Ground-state bootstrap of a double well coupled to three harmonic modes

On the whole of ℝ⁴, with ħ = 1, H = ½(p_x² + p_y² + p_z² + p_w²) + V and
  V = (x² − 2)² + 0.25y² + 2x²y² + 2(z − x/2)² + 3(w − x/2)².
Bound the ground energy E₀ on both sides.

Bounds, including derived ones, are rounded outwards (lower ones down, upper ones up). Widths and growth factors come from the printed numbers, and keep two significant digits.

Expanded, V = x⁴ + 2x²y² − 2.75x² − 2xz − 3xw + 0.25y² + 2z² + 3w² + 4. The ground state is invariant under y → −y and (x, z, w) → (−x, −z, −w). The partial derivatives of V are
  V_x = 4x³ + 4xy² − 5.5x − 2z − 3w
  V_y = 4x²y + 0.5y
  V_z = −2x + 4z
  V_w = −3x + 6w
Stationarity, ⟨[H, O]⟩ = 0, gives
  O = xp_x: ⟨p_x²⟩ = 4⟨x⁴⟩ + 4⟨x²y²⟩ − 5.5⟨x²⟩ − 2⟨xz⟩ − 3⟨xw⟩
  O = yp_y: ⟨p_y²⟩ = 4⟨x²y²⟩ + 0.5⟨y²⟩
  O = zp_z: ⟨p_z²⟩ = −2⟨xz⟩ + 4⟨z²⟩
  O = wp_w: ⟨p_w²⟩ = −3⟨xw⟩ + 6⟨w²⟩
  O = xp_z − zp_x: −4⟨x³z⟩ − 4⟨xy²z⟩ − 2⟨x²⟩ + 9.5⟨xz⟩ + 2⟨z²⟩ + 3⟨zw⟩ = 0
  O = xp_w − wp_x: −4⟨x³w⟩ − 4⟨xy²w⟩ − 3⟨x²⟩ + 11.5⟨xw⟩ + 2⟨zw⟩ + 3⟨w²⟩ = 0
So E₀ = ⟨ε⟩, with ε = 3x⁴ + 6x²y² − 5.5x² − 4xz − 6xw + 0.5y² + 4z² + 6w² + 4.

Every state has ⟨O†O⟩ ≥ 0, and the ground state also has ⟨O†[H, O]⟩ ≥ 0, as O cannot lower its energy. For O = ∂_x + W, with a polynomial W, these are ⟨P⟩ ≥ 0 and ⟨N⟩ ≥ 0, where
  P = xV_x + W² − W_x, N = ½V_xx − 2WV_x + 0.5|∇W|², and likewise in the other variables.

From below:
  O = ∂_x + x − 0.8z − w: P₁ = 4x⁴ + 4x²y² − 4.5x² − 3.6xz − 5xw + 0.64z² + 1.6zw + w² − 1
  O = ∂_y + 0.7y: P₂ = 4x²y² + 0.99y² − 0.7
  O = ∂_z − 0.8x + 1.8z − 0.2w: P₃ = 0.64x² − 4.88xz + 0.32xw + 7.24z² − 0.72zw + 0.04w² − 1.8
  O = ∂_w − x − 0.2z + 2.2w: P₄ = x² + 0.4xz − 7.4xw + 0.04z² − 0.88zw + 10.84w² − 2.2
  ε − 0.5P₁ − 0.5P₂ − 0.5P₃ − 0.5P₄ = x⁴ + 2x²y² − 4.07x² + 0.04xz + 0.04xw + 0.005y² + 0.04z² + 0.06w² + 6.85
This equals 2.6 + 0.005y² + 2x²y² + Σ vᵀGv, where the positive pivots of G's Gaussian elimination show that it is a sum of squares:
  v = (x², 1), G = [1, −2.045; −2.045, 4.25], pivots ≈ 1.0, 0.068
  v = (w, z, x), G = [0.06, 0, 0.02; 0, 0.04, 0.02; 0.02, 0.02, 0.02], pivots ≈ 0.060, 0.040, 0.0033
Hence E₀ ≥ 2.6.

Give weight 1 to x and y and weight 2 to z, w and each momentum. Both conditions, for all O up to a total weight, and stationarity, for products of two such O, form a semidefinite program in the moments. Its least and greatest ⟨H⟩ bound E₀, and its duals are checked exactly. The width between the bounds is relative to the zero-point energy, E₀ − min V ≈ 5.42.

constraints | free moments | lower | upper | width | seconds
⟨V⟩ with position moments only | 10 | 0 | none | — | 0.04
weight 2, without ⟨O†[H, O]⟩ ≥ 0 | 9 | 2.87 | none | — | 0.05
weight 2 (12 operators) | 9 | 2.87 | 6.96 | 0.75 | 0.09
weight 3 (28 operators) | 36 | 5.16 | 6.24 | 0.20 | 0.2
weight 4 (72 operators) | 77 | 5.4125 | 5.476 | 0.012 | 2
weight 5 (144 operators) | 226 | 5.41632 | 5.4255 | 0.0017 | 40

Trial states give E₀ ≤ 5.59 (Hartree product) and E₀ ≤ 5.41644 (26 oscillator states a variable). The bootstrap's upper bound passes the first at weight 4.

With constraints left out at weight 4, each bound's distance from the opposite end of the best interval, [5.41632, 5.41644], grows by the factor in brackets:

restriction | lower | upper
momenta appear in no product | 4.90 (×130) | 6.68 (×21)
no O above weight 2 mixes variables | 5.26 (×40) | 6.15 (×12)
no O above weight 2 mixes three variables | 5.4120 (×1.1) | 5.486 (×1.2)
no O of weight 4 acts on x | 5.21 (×52) | 6.01 (×9.9)
no O of weight 4 acts on z | 5.4076 (×2.2) | 5.489 (×1.2)

The same constraints bound other means. The further columns are uncertified.

mean of | certified at weight 4 | a loose optimum at weight 2, without ⟨O†[H, O]⟩ ≥ 0 | Hartree product state
x² | [1.33, 1.47] | 2.011 | 1.53
y² | [0.214, 0.236] | 0.71 | 0.19
z² | [0.538, 0.587] | 0.69 | 0.59
w² | [0.498, 0.543] | 0.65 | 0.55
x²y² | [0.257, 0.277] | 0 within 10⁻⁴ | 0.30
zw | [0.291, 0.338] | 0.44 | 0.34
y²w² | [0.1055, 0.1099] | not fixed | 0.11
x⁴ | [2.67, 3.02] | 4.044 | 3.11
p_x² | [1.35, 1.65] | 0.52 | 1.78

The loose optimum has ⟨x⁴⟩/⟨x²⟩² = 1.00, as if |x| took a single value, while the true ratio is in [1.23, 1.71]. The variance of y is at least 0.214, so the dipole sum rule makes its polarizability at least 4 × 0.214² ≥ 0.183. The harmonic approximation min V + ½Σω, with min V ≈ 0 and ω ≈ 1.91, 2.33, 2.92, 4.41, gives 5.785, which is provably too high.